Bounding an observable with 2-RDM conditions: two empty orbitals and three lone pairs of the molecule CC1CC1=N with its C4–N bond stretched to 2.25 Å

The molecule C₄H₇N (SMILES CC1CC1=N, with its heavy atoms numbered from the left), with its C4–N bond stretched from 1.24 to 2.25 Å. We keep 6 electrons in 5 localized RHF/6-31G* orbitals, and freeze the other 32. Filled in the mean field: 1 = sp(C4), 2 = sp(N), 3 = p(N). Empty: 4 = p(C4), 5 = p′(N).

H = Σ h_pq E_pq + ½ Σ (pq|rs)(E_pq E_rs − δ_qr E_ps), where E_pq = a_p†a_q + b_p†b_q, and a and b annihilate up and down electrons. Our bounds are for this finite model, defined by these rounded integrals, with h_pq = h_qp, (pq|rs) = (qp|rs) = (rs|pq) and all others zero. All energies are in millihartree.
h11 = −2330, h22 = −3184, h33 = −2727, h44 = −1750, h55 = −2772, h12 = −102, h15 = −234, h25 = −100, h34 = 107
(11|11) = 613, (11|22) = 310, (11|33) = 298, (11|44) = 532, (11|55) = 362, (22|22) = 753, (22|33) = 621, (22|44) = 237, (22|55) = 635, (33|33) = 644, (33|44) = 233, (33|55) = 591, (44|44) = 605, (44|55) = 280, (55|55) = 678
(12|12) = 10, (13|13) = 5, (14|14) = 81, (15|15) = 64, (23|23) = 104, (24|24) = 2, (25|25) = 103, (34|34) = 11, (35|35) = 32, (45|45) = 9
(11|12) = 10, (11|15) = −93, (11|25) = 48, (11|34) = 24, (22|12) = 2, (22|15) = 96, (22|25) = −2, (22|34) = −51, (33|12) = 5, (33|15) = 87, (33|25) = 8, (33|34) = −55, (44|15) = −97, (44|25) = 32, (44|34) = 35, (55|12) = 8, (55|15) = 88, (55|25) = 20, (55|34) = −43
(12|15) = 3, (12|25) = 29, (12|34) = 1, (13|14) = 12, (13|23) = 3, (13|35) = 9, (13|45) = −4, (14|23) = 8, (14|24) = −4, (14|45) = −25, (15|25) = −4, (15|34) = −21, (23|24) = −14, (23|35) = 7, (23|45) = −1, (24|45) = 1, (25|34) = 4, (35|45) = −4

We want two-sided bounds on A = E52, the one-electron density matrix element between sp(N) and p′(N), in the lowest singlet. Which conditions matter for it? The variational 2-RDM (two-electron reduced density matrix) lower bound, or bootstrap, is a semidefinite program. Its unknowns are the one- and two-body moments (expectation values), and it minimizes ⟨H⟩ under conditions that the true state meets. The moments that it finds, the minimizer, need not be those of any state. They can be taken real, and averaged over spin rotations and the changes of orbitals' signs that leave H unchanged. We start with the sum rules ⟨N⟩ = 6, ⟨E_pq N⟩ = 6⟨E_pq⟩ and ⟨S²⟩ = 0, and with ⟨O†O⟩ ≥ 0 for every O that removes two electrons (the P condition), adds two (Q) or moves one (G). To bound A, we minimize ⟨A⟩ or ⟨−A⟩ instead, with the ceiling ⟨H⟩ ≤ −9839.10, which is just above the energy of CISD (up to two electrons moved from 22200). We build several such CI states with the help of the exact eigenvector, and pick one with a small error. At each step we try further conditions, going on to larger ones, up to a limit, if none gains much. We shortlist them by their results, and from that list keep the cheapest that narrows the range at least nine tenths as much as the best. Tables also give the gain in the energy bound.

For orbital 1, say, α1 = a1†a1, β1 = b1†b1, α1′ = 1 − α1, n1 = E11, m1 = 2 − n1, S1 is its spin, and z1, s1 and d1 project on zero, single and double occupation. A configuration lists the number of electrons in each orbital. We compare with a trial state, here the lowest singlet eigenvector, at −9842.117. Its main configurations, with their weights rounded down, are 22200 67.6%, 12111 18.0%, 22110 9.7%, 22002 1.0%, 02220 0.96%, 12201 0.89%. Numbers are computed in floating point unless they are called proved. Proved bounds are rounded outwards. Unproved energies and gains can be off by 1 in their last digit, as we round them so that they add up. Working uses the printed numbers, an expectation value given without working uses the unrounded moments, and a 0 may be a small number rounded.

The trial state has ⟨A⟩ = −0.0333. Adding λA to H, made Hermitian, would change its energy by λ⟨A⟩ − ½χλ² to second order, with χ = 1.77 per hartree. So actual states with a small extra energy g can shift ⟨A⟩ by about √(2χg). P, Q and G bound the energy by −9853.251, which is g = 14.151 below the ceiling, and that suggests a range of ±0.2238. Diagonalizing H + λA for all λ shows that actual singlet states within that g shift it by −0.2231 and +0.2210 at most.

Step 1. The range is −0.2575 to 0.1809, a width of 0.4384. We always look at the end that is further from the trial state's value. Here that is the lower end, the minimizer of ⟨A⟩. We show a few of the moments, rounded, in units of 10⁻³. We mostly pick ones that differ a lot from the trial state's, or that A or a test below depends on.
moment | meaning | trial state | minimizer
m1 | holes in sp(C4) | 221 | 268
n5 | electrons in p′(N) | 238 | 320
z1 | sp(C4) empty | 15 | 32
m1m3 | holes in sp(C4) times holes in p(N) | 189 | 296
S3·S4 | spin correlation of p(N) and p(C4) | −185 | −262
E51 | an electron from sp(C4) to p′(N) | 250 | 333
E52 | an electron from sp(N) to p′(N) | −33 | −258
Against the trial state, the minimizer changes the terms of H that move no electrons by +37.26. Among the others, it saves most on moving an electron from sp(C4) to p′(N) (−20.06), then a pair from sp(C4) to p′(N) (−6.54).
With K = n4 + n5 electrons excited, ⟨K(K − 1)⟩/⟨K⟩ would be 1 for double excitations alone. It is 0.83 in the trial state and 1.07 in the minimizer, whose excitations come in larger bunches.

In the first two steps we search separately for broken equations ⟨[H, E_pq]⟩ = 0, and may reserve a numbered test for one of them, even if other kinds of test promise more. To find the other numbered tests, we scan thousands of simple inequalities at the minimizer, and pick a few that it breaks, favouring short ones with a large estimated gain.

(1) An eigenstate's energy doesn't change to first order when sp(N) is rotated into p′(N), so ⟨[H, E52]⟩ = 0. We write out the commutator's largest terms, with the moments as plain numbers, and add the others last.
⟨[H, E52]⟩ = ⟨562 E52 − 93 m1 + 63 n4 + 63 E51 + 46.5 m1n5 − 31.5 n4n5 + 17 E43 + …⟩ = 562(−0.2575) − 93(0.2679) + 63(0.391) + 63(0.333) + 46.5(0.3384) − 31.5(0.3267) + 17(0.4417) + 5.02 ≈ −106.04, which is impossible.

(2) W = 3 S1·S5 − 5 S1·S4 vanishes unless sp(C4) has an unpaired electron. If only orbital 5 has one too, W ≥ −9/4, and if only 4 has, W ≥ −5/4. If both have, W is −½ in the quartet and −3 or 4 in the doublets. So W ≥ −3 s1.
⟨3 s1 + 3 S1·S5 − 5 S1·S4⟩ = 3(205) + 3(−142) − 5(51) = −66, which is impossible. The trial state gives 15.5.

(3) An orbital that is empty or doubly occupied acts as a spin ½ (Anderson's pseudospin), which adding a pair flips. W = ¼[(n1 − 1)(n3 − 1) + (E13² + E31²)] is a product of the pseudospins of sp(C4) and p(N). It is ¼ or −¾ if neither is singly occupied, and otherwise 0. So W ≤ ¼(1 − s3).
⟨¼(1 − s3) − W⟩ = ⟨¼ m1 + ½ z3 − ¼ m1m3 − ½ E31²⟩ = ¼(268) + ½(14) − ¼(296) − ½(32) = −16, which is impossible. The trial state gives 6.2.

Erdahl's T1 condition is ⟨O†O + OO†⟩ ≥ 0 for any sum O of products of three annihilators. The three-body terms cancel. T2 is like T1, but for products of a creator followed by two annihilators. Braces limit O to some orbitals. Three sets in braces give the orbitals for each of O's three factors. Doublet or quartet limits O to that spin. We can ask that a few orbitals have a positive reduced density matrix, with only the electron numbers and spins that the other orbitals can complete. Its higher moments are new unknowns, shared with any other condition on those orbitals. The Brillouin conditions are ⟨[H, E_pq]⟩ = 0, which holds in any eigenstate.
A condition's cost is its number of Lagrange multipliers: one for an equation or inequality, and r(r + 1)/2 for each spin block with r rows, which makes 1000 for P, Q and G.
To search for good orbitals for a type of condition, we estimate the gains of many choices for the end that we look at, solve with up to three of the most promising, and list the best for that end. Other candidates may just take the orbitals of a numbered test. In all we solve with 17 conditions, and list 9.
condition | cost | energy gain | least ⟨A⟩ | greatest ⟨A⟩ | width
(3) alone | 1 | 1.275 | −0.2472 | 0.1722 | 0.4194
(2) alone | 1 | 1.618 | −0.2474 | 0.1734 | 0.4208
(1) alone | 1 | 0.000 | −0.1178 | 0.0333 | 0.1511
T1 on {1,4} | 3 | 0.118 | −0.2572 | 0.1797 | 0.4369
Brillouin conditions | 10 | 0.000 | −0.1045 | 0.0207 | 0.1252
T2 on {1,3} | 39 | 0.357 | −0.2552 | 0.1785 | 0.4337
(2) for every choice of orbitals | 60 | 1.618 | −0.2474 | 0.1734 | 0.4208
doublet T2 on {1,3}†{1}{3,4,5} | 78 | 2.802 | −0.2350 | 0.1597 | 0.3947
density matrix of {1,4,5} | 91 | 7.711 | −0.1906 | 0.1120 | 0.3026
The Brillouin conditions close 0% of the energy gap, but 71% of the range. We keep (1) alone.

Step 2. We look at the lower end, the minimizer of ⟨A⟩.
moment | meaning | trial state | minimizer
m1n5 | holes in sp(C4) times electrons in p′(N) | 213 | 416
S3·S4 | spin correlation of p(N) and p(C4) | −185 | −367
E51 | an electron from sp(C4) to p′(N) | 250 | 452
E52 | an electron from sp(N) to p′(N) | −33 | −118
E51E12 | electrons from sp(C4) to p′(N) and from sp(N) to sp(C4) | −1 | 53

(4) An eigenstate's energy doesn't change to first order when sp(N) is rotated into sp(C4), so ⟨[H, E12]⟩ = 0.
⟨[H, E12]⟩ = ⟨−83 m1 − 218 E51E12 − 32 E51n4 − 97 E52n4 − 87 E52m3 + 151 E52m1 + 295 E21n4 + …⟩ = −83(0.3493) − 218(0.0535) − 32(0.314) − 97(−0.0904) − 87(−0.0967) + 151(−0.0551) + 295(0.023) + 8.27 ≈ −26.79, which is impossible.

(5) X = n5 − m1, the electrons in sp(C4) and p′(N) less 2, takes integer values, so X² ≥ X.
⟨X⟩ = ⟨n5 − m1⟩ = 393 − 349 = 44
⟨X²⟩ = ⟨m1 + n5 + 2 z1 + 2 d5 − 2 m1n5⟩ = 349 + 393 + 2(20) + 2(38) − 2(416) = 26
⟨½X(X − 1)⟩ = ½(26) − ½(44) = −9, which is impossible. The trial state gives 46.

We solve with 12 conditions, and list 8.
condition | cost | energy gain | least ⟨A⟩ | greatest ⟨A⟩ | width
(4) alone | 1 | 0.000 | −0.1068 | 0.0247 | 0.1315
(5) alone | 1 | 0.000 | −0.1172 | 0.0333 | 0.1505
Brillouin conditions | 10 | 0.000 | −0.1045 | 0.0207 | 0.1252
density matrix of {1,5} | 15 | 0.000 | −0.1172 | 0.0333 | 0.1505
T1 on {1,5}{4,5}{4,5} | 22 | 3.544 | −0.1100 | 0.0286 | 0.1386
quartet T2 on {3,4,5} | 45 | 3.363 | −0.1104 | 0.0268 | 0.1372
quartet T1 | 55 | 0.000 | −0.1178 | 0.0333 | 0.1511
density matrix of {1,4,5} | 91 | 7.716 | −0.0931 | 0.0151 | 0.1082
We keep the density matrix of {1,4,5}.

Step 3. We look at the lower end, the minimizer of ⟨A⟩. The unit is now 10⁻⁴.
moment | meaning | trial state | minimizer
m3 | holes in p(N) | 3079 | 4927
m1n4 | holes in sp(C4) times electrons in p(C4) | 2293 | 3156
S3·S4 | spin correlation of p(N) and p(C4) | −1846 | −3184
E51 | an electron from sp(C4) to p′(N) | 2498 | 4062
E52 | an electron from sp(N) to p′(N) | −333 | −931

(6) This tests the amplitude for moving an electron from p(N) to p(C4) with the T1 operators u = a1a4b4, v = a3b4a5 and w = a4b4a5, writing (u,v) for ⟨u†v + vu†⟩.
(u,u) = ⟨α1α4β4 + α1′α4′β4′⟩ = ⟨½ m1 + d4 − ½ m1n4⟩ = ½(3175) + 115 − ½(3156) = 124.5
(v,v) = ⟨α3β4α5 + α3′β4′α5′⟩ = ⟨½ m3 − ¼ m3n4 − ¼ m3n5 + ¼ n4n5 − ⅓ S3·S4 + ⅓ S3·S5 − ⅓ S4·S5⟩ = ½(4927) − ¼(4882) − ¼(3333) + ¼(3068) − ⅓(−3184) + ⅓(527) − ⅓(−840) ≈ 2694
(w,w) = ⟨α4β4α5 + α4′β4′α5′⟩ = ⟨1 − n4 − ½ n5 + d4 + ½ n4n5⟩ = 10000 − 4878 − ½(3435) + 115 + ½(3068) = 5053.5
(u,v) = ⟨−a3†a5†a4a1⟩ = ⟨−⅙ E31E54 + ⅙ E51E34⟩ = −⅙(491) + ⅙(−252) ≈ −124
(u,w) = ⟨−a5†a1 + a5†a1α4 + a5†a1β4⟩ = ⟨−½ E51 + ½ E51n4⟩ = −½(4062) + ½(2866) = −598
(v,w) = ⟨−a4†a3 + a4†a3β4 + a4†a3α5⟩ = ⟨−½ E43 + ½ E43n4 + ⅙ E43n5 − ⅙ E53E45⟩ = −½(4976) + ½(−488) + ⅙(1069) − ⅙(−253) ≈ −2512
For O = 4u + v + w, (O,O) = 16(124.5) + 2694 + 5053.5 + 8(−124) + 8(−598) + 2(−2512) = −1060.5, which is impossible. The trial state gives 1327.

(7) This tests the amplitude for moving an electron from p(N) to p(C4) with the T2 operators u = b3†a1a4, v = b3†a3a5 and w = b3†a4a5.
(u,u) = ⟨α1β3′α4 + α1′β3α4′⟩ = ⟨½ m1 − ¼ m1m3 − ¼ m1n4 + ¼ m3n4 + ⅓ S1·S3 + ⅓ S1·S4 + ⅓ S3·S4⟩ = 118
(v,v) = ⟨α3β3′α5 + α3′β3α5′⟩ = ⟨½ m3 − z3 + ⅔ S3·S5⟩ = 2700
(w,w) = ⟨β3′α4α5 + β3α4′α5′⟩ = ⟨1 − ½ m3 − ½ n4 − ½ n5 + ¼ m3n4 + ¼ m3n5 + ¼ n4n5 + ⅓ S3·S4 + ⅓ S3·S5 + ⅓ S4·S5⟩ = 5035
(u,v) = ⟨a3†a5†a4a1⟩ = ⟨⅙ E31E54 − ⅙ E51E34⟩ = 124
(u,w) = ⟨a5†a1 − a5†a1β3′ − a5†a1α4⟩ = ⟨½ E51 − ⅓ E51m3 − ⅙ E51n4 + ⅙ E53E31 + ⅙ E41E54⟩ = 592
(v,w) = ⟨−a4†a3 + a4†a3β3′ + a4†a3α5⟩ = ⟨−½ E43 + ½ E43m3 + ⅙ E43n5 − ⅙ E53E45⟩ = −2490
For O = 4u − v − w, (O,O) = 16(118) + 2700 + 5035 − 8(124) − 8(592) + 2(−2490) = −1085, which is impossible. The trial state gives 1295.

A triangle inequality says that the probabilities of an occupation pattern on three spin orbitals and of its opposite have a nonnegative sum.
We solve with 17 conditions, and list 10. From a long list like this one we also drop some at random, but never the best of all for that end.
condition | cost | energy gain | least ⟨A⟩ | greatest ⟨A⟩ | width
(7) with any coefficients | 6 | 0.525 | −0.0909 | 0.0141 | 0.1050
Brillouin conditions | 10 | 0.110 | −0.0870 | 0.0059 | 0.0929
density matrix of {1,3,4} | 91 | 1.047 | −0.0870 | 0.0124 | 0.0994
(6) for every choice of orbitals | 120 | 0.000 | −0.0912 | 0.0151 | 0.1063
T1 on {4}{1,3,4}{2,3,4,5} | 135 | 0.585 | −0.0898 | 0.0139 | 0.1037
density matrices of {1,3,4} and {3,4,5} | 182 | 1.097 | −0.0867 | 0.0122 | 0.0989
all triangle inequalities | 240 | 0.000 | −0.0931 | 0.0151 | 0.1082
T2 on {3,4,5}†{1,4}{1,4,5} | 345 | 0.630 | −0.0909 | 0.0138 | 0.1047
density matrix of {1,3,4,5} | 475 | 1.928 | −0.0795 | 0.0072 | 0.0867
T1 on {2,4,5}{3,4,5}{1,3,4,5} | 551 | 0.994 | −0.0872 | 0.0115 | 0.0987
The Brillouin conditions close 3% of the energy gap, and 14% of the range. We keep the density matrix of {1,3,4,5}.

T2′ extends T2 by letting each of its two squares add its own single annihilators, on any of the same orbitals, to O.
For comparison, we add whole conditions to P, Q and G in place of ours.
condition | cost | energy gap | width | width with the Brillouin conditions too
all of T1 | 875 | 2.704 | 0.2811 | 0.0834
all of T2′ | 10455 | 0.280 | 0.2158 | 0.0648

For the conditions that we kept, the Lagrange multipliers write A and −A as constants plus terms with nonnegative expectation values (sum-of-squares certificates, too long to print). Rounding them and the trial state, checking in exact arithmetic and rounding the result outwards proves −0.0795 ≤ ⟨A⟩ ≤ 0.0072.